Whole electrons as constraints: the methaniminium ion (H₂CNH₂⁺) as the C–N bond stretches, (4e, 4o)

The model geometry is planar C2v, with these bond lengths in Å: C–N 1.28; C–H1, C–H2 1.09; N–H3, N–H4 1.02. Angles: H1–C–N 120°, H3–N–C 122°. From there C–N is set to r = 1.28, 2.6, 3.2 and 4.1 Å, the pieces moving rigidly. At each point H is the Coulomb Hamiltonian of 4 electrons in the 4 active orbitals of a ¹A₁ CASSCF/cc-pVDZ solution, with 6 inner orbitals (4 a₁, 2 b₂) kept full. This finite model is defined by its integrals in double precision, and its lower bounds say nothing about the continuum.

The active orbitals are rotated to diagonalize their Löwdin population on one side of the bond, A (C, H1 and H2), assigned to A if that exceeds ½, and made natural within each side. At 4.1 Å, A has orbitals 1 and 2 of these (C2v labels):
1 (b₁): C 2pπ
2 (a₁): on C; C 2p 77%, C 2s 19%
3 (a₁): on N; N 2p 82%, N 2s 15%
4 (b₁): N 2pπ

E(r) is H's lowest singlet eigenvalue, in millihartree (mEh) from −94.454 hartree, and the stretching energy is E(4.1 Å) − E(1.28 Å). Do the density-matrix lower bounds share out fractions of an electron, and what does it buy to forbid that?

Energy bounds are rounded outwards (lower ones down, upper ones up). The gaps and percentages that follow come from the printed numbers.

⟨H⟩ is linear in the one- and two-electron density matrices (the moments), so its minimum under conditions that every state obeys is a lower bound, here certified in interval arithmetic. The minimizing moments are called the optimum. With annihilators a, occupations n = a†a and their total N, ⟨B†B⟩ ≥ 0 for any linear combination B of monomials aa (D), a†a† (Q) or a†a (G). For aaa (T1) or a†aa (T2), the three-electron terms cancel in ⟨B†B + BB†⟩ ≥ 0. The moments are spin-invariant, and obey the sum rules ⟨X(N − 4)⟩ = ⟨XS_z⟩ = 0 for X = 1 or a†a.

A count K, meaning a sum of occupations with integer coefficients, has integer eigenvalues, so ⟨(K − j)(K − j − 1)⟩ ≥ 0 for every whole j. This cut is linear in the moments. It says that if ⟨K⟩ has the fractional part f, then K's variance is at least f(1 − f), where G only asks for 0.

Full CI gives a numerically exact trial state Ψ, and a stretching energy of 329.754 mEh. Each lower bound below is followed by its gap to the trial energy, as a share of that. N_A counts the active electrons on A, and is listed by its mean and variance (rounded and uncertified). A ! marks a variance that no state could have.
r | E ≤ | N_A in Ψ | E ≥ by DQG | its N_A | E ≥ by DQG+T1+T2 | its N_A
1.28 Å | 0.291 | 1.670, 0.631 | −0.996 (0.39%) | 1.671, 0.621 | 0.275 (0.0049%) | 1.670, 0.631
2.6 Å | 283.07 | 1.701, 0.229 | 268.61 (4.4%) | 1.650, 0.153 ! | 279.00 (1.2%) | 1.674, 0.184 !
3.2 Å | 320.017 | 1.926, 0.072 | 300.17 (6.0%) | 1.751, 0.042 ! | 305.09 (4.5%) | 1.758, 0.035 !
4.1 Å | 330.045 | 1.997, 0.003 | 306.3 (7.2%) | 1.748, 0.007 ! | 306.8 (7.0%) | 1.749, 0.006 !
So at 4.1 Å, DQG and DQG+T1+T2 share the charge between the sides as no state or mixture of states could.

At 4.1 Å, Ψ has the leading weights |1111⟩ 0.997, |1021⟩ 0.0030 (digits are occupations), and the mean occupations 1.00, 1.00, 1.00, 1.00. The DQG optimum has 0.84, 0.91, 1.16, 1.09. A search over coefficients 0 and ±1 now adds, one at a time, cuts that are violated by over 0.001 (n with no arrow counts both spins). Each line describes the optimum under the cuts above it, only the first few are shown, and a sum marked ≈ was taken before rounding. From DQG, each line's cut is the best of up to six tried, except an opening one for N_A.

From DQG, where E ≥ 306.3:
K = N_A = n₁ + n₂ has the mean 0.841 + 0.907 ≈ 1.748 and, from its terms' variances and covariances, the variance 0.134 + 0.085 + 2(−0.105) ≈ 0.007, below 0.748×0.252 = 0.188 (in Ψ, 1.997 and 0.003). Imposing ⟨(K − 1)(K − 2)⟩ ≥ 0 gives E ≥ 329.896, with 99.4% of the gap closed.

From DQG+T1+T2, where E ≥ 306.8:
K = N_A = n₁ + n₂ has the mean 1.749 and the variance 0.006, below 0.749×0.251 = 0.188 (in Ψ, 1.997 and 0.003). Imposing ⟨(K − 1)(K − 2)⟩ ≥ 0 gives E ≥ 330.004, with 99.8% of the gap closed.

At 2.6 Å, the orbitals are 1 [C 2pπ, b₁], 2 [on C, a₁], 3 [on N, a₁] and 4 [N 2pπ, b₁], with the first 2 on A. Ψ has the leading weights |1111⟩ 0.680, |1021⟩ 0.293, |0112⟩ 0.012, |1201⟩ 0.0083, and the mean occupations 0.99, 0.72, 1.29, 1.01. The DQG optimum has 0.95, 0.70, 1.30, 1.05.

From DQG, where E ≥ 268.61:
K = N_A = n₁ + n₂ has the mean 0.946 + 0.704 ≈ 1.650 and, from its terms' variances and covariances, the variance 0.055 + 0.218 + 2(−0.060) ≈ 0.153, below 0.650×0.350 = 0.228 (in Ψ, 1.701 and 0.229). Imposing ⟨(K − 1)(K − 2)⟩ ≥ 0 gives E ≥ 274.08, with 38% of the gap closed.
K = n₁ + n₄ has the mean 1.9978 and the variance 0.0006, below 0.9978×0.0022 = 0.0022 (in Ψ, 1.9993 and 0.0016). Imposing ⟨(K − 1)(K − 2)⟩ ≥ 0 gives E ≥ 274.11, with 38% of the gap closed so far.

From DQG+T1+T2, where E ≥ 279.00:
K = N_A = n₁ + n₂ has the mean 1.674 and the variance 0.184, below 0.674×0.326 = 0.220 (in Ψ, 1.701 and 0.229). Imposing ⟨(K − 1)(K − 2)⟩ ≥ 0 gives E ≥ 280.09, with 27% of the gap closed.

The lower bounds after a few rounds of such cuts, with the share of each gap that the cut for N_A alone closes, and that all of them close (– if the search found none violated by over 0.001, or there was no gap):
r | DQG and cuts | N_A alone | all cuts | DQG+T1+T2 and cuts | N_A alone | all cuts
1.28 Å | −0.996 (0.39%) | – | – | 0.275 (0.0049%) | – | –
2.6 Å | 274.11 (2.7%) | 38% (E ≥ 274.08) | 38% | 280.09 (0.90%) | 27% (E ≥ 280.09) | 27%
3.2 Å | 316.79 (0.98%) | 84% (E ≥ 316.79) | 84% | 318.871 (0.35%) | 92% (E ≥ 318.871) | 92%
4.1 Å | 329.896 (0.045%) | 99.4% (E ≥ 329.896) | 99.4% | 330.004 (0.012%) | 99.8% (E ≥ 330.004) | 99.8%

At 4.1 Å, DQG with cuts (0.09 s, the whole search included) is tighter than DQG+T1+T2 without (0.07 s). In this orbital space the stretching energy is at least 306.3 − 0.291 = 306.009 mEh by DQG, and at least 330.004 − 0.291 = 329.713 by DQG+T1+T2 and cuts.